Proving Temple's hypothesis for ¹Σ⁺, ³Σ⁺ and ³Π in BeLiH⁶⁺ (line, R = 1 bohr)

Two electrons move in the continuum around fixed nuclei: Li, Be and H lie on a line in that order, with spacing R, where R = 1. In atomic units Ĥ = h₁ + h₂ + 1/r₁₂, with h = −∇²/2 − 3/r_Li − 4/r_Be − 1/r_H. Energies omit the nuclear repulsion, 4/1 + 12/1 + 3/2 = 17.5. The point group is C∞v, of whose rotations about the z axis only multiples of 45° are used to sort the states. In each of the sectors ¹Σ⁺ (totally symmetric), ³Σ⁺ and ³Π (transforming like x), the levels are E₀ ≤ E₁ ≤ …, with each multiplet counted once. How much repulsion must a bound on E₁ keep for Temple's inequality to bound E₀?

Bounds are rounded outwards (lower ones and ρ down, upper ones up). Gaps and widths come from the printed numbers, and the gaps are rounded up.

For a normalized ψ of K symmetrized correlated Gaussians, λ = ⟨Ĥ⟩ is an upper bound and r = (Ĥ − λ)ψ is the residual. If λ < ρ ≤ E₁, then (Ĥ − E₀)(Ĥ − ρ) ≥ 0, which gives Temple's E₀ ≥ λ − ‖r‖²/(ρ − λ). Even with half its kinetic energy, h is certified to stay above −22. So with T the electrons' kinetic energy and any s > 0, Ĥ + c ≥ (T + s)/2 for c = 44 + s/2. Dividing the product by Ĥ + c discounts the residual's short wavelengths, and gives the weighted bound E₀ ≥ λ − μ(ρ + c)/(ρ − λ) for a certified μ ≥ 2⟨r|(T + s)⁻¹|r⟩. Both norms are rounded up far enough to cover the rounding of λ.

The states of h below −1.41 are counted by the eigenvalues above 1 of its Birman–Schwinger kernel. Expanding that in 1950 Sturmians, with a bound on the rest, shows that eigenvalue number 32 is at most 0.974, so there are only 31: 11×σ + 6×π + 3×δ + φ. Gaussian orbitals |i⟩ approximate those, and 4×σ + 2×π more, marked °, allow for correlation. Bounds on their residuals prove h ≥ Σ eᵢ|i⟩⟨i| − 1.41(1 − P), where P projects on all 39. These are the main ones used below, with their radius about the centre of charge, their mean inverse distance from each kind of centre (which shows where they sit) and their e:

orbital | √⟨r²⟩ | ⟨1/r_Li⟩ | ⟨1/r_Be⟩ | ⟨1/r_H⟩ | e
1σ | 0.493 | 1.13 | 3.86 | 0.95 | −12.102
2σ | 0.857 | 3.03 | 1.33 | 0.59 | −8.636
1π | 1.04 | 0.96 | 1.21 | 0.71 | −5.229
3σ | 1.30 | 0.67 | 1.26 | 1.59 | −5.062
4σ | 1.3 | 1.07 | 1.05 | 0.70 | −4.069
5σ | 1.8 | 1.00 | 0.74 | 0.50 | −3.513
2π | 1.5 | 0.86 | 0.82 | 0.68 | −3.469
3π | 2.2 | 0.55 | 0.66 | 0.50 | −2.713
6σ | 2.4 | 0.47 | 0.69 | 0.73 | −2.559
4π | 2.3 | 0.54 | 0.52 | 0.56 | −2.099
9σ | 3.2 | 0.52 | 0.44 | 0.33 | −1.946
5π | 2.9 | 0.48 | 0.47 | 0.40 | −1.942
10σ | 4.0 | 0.30 | 0.41 | 0.42 | −1.548
7π° | 1.7 | 1.47 | 1.06 | 0.58 | −0.856
13σ° | 1.8 | 1.52 | 1.55 | 0.59 | −0.699
8π° | 1.8 | 0.86 | 1.78 | 0.70 | −0.319
14σ° | 1.7 | 1.69 | 2.18 | 1.01 | 0.007

Without repulsion a configuration has its bare energy, the sum of its e. A state with an electron outside P is only known to lie above −12.102 − 1.41 = −13.512, a ceiling on every bound from these orbitals. Bazley's projection restores part of the repulsion: by Cauchy–Schwarz, 1/r₁₂ is at least the operator that is (Q r₁₂ Q)⁻¹ on a set Q of configurations and 0 elsewhere, so that replacement lowers every level. A bound is set either by an eigenvalue of the matrix inside Q or by something left outside. Q starts from the lowest two configurations. Each later step adds the lowest one outside if that holds the bound down, and otherwise the one that gains most at that step. The first few give a certificate: with their bare energies D on a diagonal and a rounded matrix M ≥ Q r₁₂ Q, completing squares in D + M⁻¹ − x leaves as many negative ones as there are eigenvalues below x. That is done with the exact M⁻¹ and shown rounded, without terms under 0.0005, and rounding M and x can leave it a little below the table's row for the same configurations. The conclusions use each table's last row, and not these short certificates. Each table also shows how far below λ the two bounds on E₀ fall with that ρ, rounded up.

¹Σ⁺ has 15·16/2 (σ⊗σ) + 8·9/2 (π⊗π) + 3·4/2 (δ⊗δ) + 1·2/2 (φ⊗φ) = 163 configurations. With K = 256 (46 s), λ = −21.9997004, ‖r‖² = 1.16, s = 10, c = 49 and μ = 4.24×10⁻⁶.

added to Q | its bare energy | ρ set by | ρ | ρ − λ | Temple gap | weighted gap
nothing |  | 1σ 2σ | −20.738 | 1.2617004 | 0.920 | 0.0000950
(1σ)² | −12.102 − 12.102 = −24.204 | 1σ 2σ | −20.738 | 1.2617004 | 0.920 | 0.0000950
1σ 2σ | −12.102 − 8.636 = −20.738 | Q's matrix | −19.610 | 2.3897004 | 0.486 | 0.0000522
1σ 5σ | −12.102 − 3.513 = −15.615 | Q's matrix | −19.578 | 2.4217004 | 0.480 | 0.0000516
1σ 13σ° | −12.102 − 0.699 = −12.801 | Q's matrix | −19.557 | 2.4427004 | 0.475 | 0.0000512
1σ 9σ | −12.102 − 1.946 = −14.048 | Q's matrix | −19.534 | 2.4657004 | 0.471 | 0.0000507
(2σ)² | −8.636 − 8.636 = −17.272 | Q's matrix | −19.516 | 2.4837004 | 0.468 | 0.0000504
all 163 |  | Q's matrix | −19.419 | 2.5807004 | 0.450 | 0.0000487

Dropping the repulsion already gives ρ > λ. For the first three, with x = −19.58:

rows of M | rows of M⁻¹, to four decimals | diagonal of D + M⁻¹ − x
0.578  −0.147  −0.015 | 1.8056  0.2919  0.0500 | −2.8184
−0.147  0.947  −0.220 | 0.2919  1.1336  0.1390 | −0.0244
−0.015  −0.220  1.826 | 0.0500  0.1390  0.5648 | 4.5298

The quadratic form is about 4.530(v₃ + 0.011v₁ + 0.031v₂)² − 2.819(v₁ − 0.103v₂)² + 0.0012v₂². Outside Q nothing is below (2σ)² at −17.272, so E₁ ≥ −19.58, against the table's −19.578.

³Σ⁺ has 15·14/2 (σ⊗σ) + 8·7/2 (π⊗π) + 3·2/2 (δ⊗δ) = 136 configurations. With K = 256 (41 s), λ = −19.7251618, ‖r‖² = 0.914, s = 10, c = 49 and μ = 5.13×10⁻⁶.

added to Q | its bare energy | ρ set by | ρ | ρ − λ | Temple gap | weighted gap
nothing |  | 1σ 3σ | −17.164 | 2.5611618 | 0.357 | 0.0000638
1σ 2σ | −12.102 − 8.636 = −20.738 | 1σ 3σ | −17.164 | 2.5611618 | 0.357 | 0.0000638
1σ 3σ | −12.102 − 5.062 = −17.164 | Q's matrix | −16.335 | 3.3901618 | 0.270 | 0.0000495
1σ 6σ | −12.102 − 2.559 = −14.661 | Q's matrix | −16.311 | 3.4141618 | 0.268 | 0.0000492
2σ 3σ | −8.636 − 5.062 = −13.698 | Q's matrix | −16.303 | 3.4221618 | 0.268 | 0.0000491
1σ 14σ° | −12.102 + 0.007 = −12.095 | Q's matrix | −16.295 | 3.4301618 | 0.267 | 0.0000490
1σ 10σ | −12.102 − 1.548 = −13.650 | Q's matrix | −16.283 | 3.4421618 | 0.266 | 0.0000488
all 136 |  | Q's matrix | −16.246 | 3.4791618 | 0.263 | 0.0000483

Dropping the repulsion already gives ρ > λ. For the first three, with x = −16.313:

rows of M | rows of M⁻¹, to four decimals | diagonal of D + M⁻¹ − x
1.097  −0.030  −0.006 | 0.9123  0.0241  0.0058 | −3.5127
−0.030  1.207  −0.303 | 0.0241  0.8588  0.1183 | 0.0078
−0.006  −0.303  2.200 | 0.0058  0.1183  0.4709 | 2.1229

The quadratic form is about −3.513(v₁ − 0.007v₂ − 0.002v₃)² + 2.123(v₃ + 0.056v₂)² + 0.0014v₂². Outside Q nothing is below 1σ 4σ at −16.171, so E₁ ≥ −16.313, against the table's −16.311.

³Π has 15·8 (σ⊗π) + 8·3 (π⊗δ) + 3·1 (δ⊗φ) = 147 configurations. With K = 256 (58 s), λ = −16.309947, ‖r‖² = 0.831, s = 10, c = 49 and μ = 3.50×10⁻⁵. This ψ also reaches ³Φ, which Bazley's bound puts above −13.549.

added to Q | its bare energy | ρ set by | ρ | ρ − λ | Temple gap | weighted gap
nothing |  | 1σ 2π | −15.571 | 0.738947 | 1.13 | 0.001584
1σ 1π | −12.102 − 5.229 = −17.331 | 1σ 2π | −15.571 | 0.738947 | 1.13 | 0.001584
1σ 2π | −12.102 − 3.469 = −15.571 | Q's matrix | −14.896 | 1.413947 | 0.588 | 0.000845
1σ 5π | −12.102 − 1.942 = −14.044 | Q's matrix | −14.876 | 1.433947 | 0.580 | 0.000833
1σ 7π° | −12.102 − 0.856 = −12.958 | Q's matrix | −14.859 | 1.450947 | 0.573 | 0.000824
1σ 8π° | −12.102 − 0.319 = −12.421 | Q's matrix | −14.857 | 1.452947 | 0.572 | 0.000823
2σ 4π | −8.636 − 2.099 = −10.735 | Q's matrix | −14.856 | 1.453947 | 0.572 | 0.000822
all 147 |  | Q's matrix | −14.842 | 1.467947 | 0.567 | 0.000815

Dropping the repulsion already gives ρ > λ. For the first three, with x = −14.876:

rows of M | rows of M⁻¹, to four decimals | diagonal of D + M⁻¹ − x
1.112  −0.092  −0.018 | 0.9045  0.0598  0.0146 | −1.5505
−0.092  1.493  −0.415 | 0.0598  0.7024  0.1042 | 0.0074
−0.018  −0.415  2.809 | 0.0146  0.1042  0.3715 | 1.2035

The quadratic form is about −1.551(v₁ − 0.039v₂ − 0.009v₃)² + 1.204(v₃ + 0.087v₂)² + 0.0006v₂². Outside Q nothing is below 1σ 3π at −14.815, so E₁ ≥ −14.876.

Below, E₀ is enclosed by λ and the smallest gap. Separate Ritz calculations bound E₁ from above. The width of E₀'s enclosure is given relative to the ionization energy (the ion's ground energy, from a separate trial function, less this level's upper bound: −12.099 + 21.999 = 9.900 for ¹Σ⁺, −12.099 + 19.725 = 7.626 for ³Σ⁺, −12.099 + 16.309 = 4.210 for ³Π).

sector | leading configurations of E₀ → E₁ (uncertified) | E₀ | width | E₁ | E₁ − E₀
¹Σ⁺ | (1σ)² (96%) → 1σ 2σ (95%) | [−21.9997491, −21.9997004] | 0.00049% | [−19.419, −19.317] | [2.580, 2.683]
³Σ⁺ | 1σ 2σ (over 99%) → 1σ 3σ (98%) | [−19.7252101, −19.7251618] | 0.00063% | [−16.246, −16.221] | [3.479, 3.505]
³Π | 1σ 1π (98%) → 1σ 2π (97%) | [−16.310762, −16.309947] | 0.019% | [−14.842, −14.810] | [1.467, 1.501]

The second Ritz value of ψ's Gaussians, −16.191 in ³Σ⁺ and −14.797 in ³Π, is above E₁ and would be a false ρ. The lowest triplet is ³Σ⁺, as the same methods give ³Π ≥ −16.310762, ³Δ ≥ −14.444, ³Φ ≥ −13.549 and at least −13.512 in every other sector.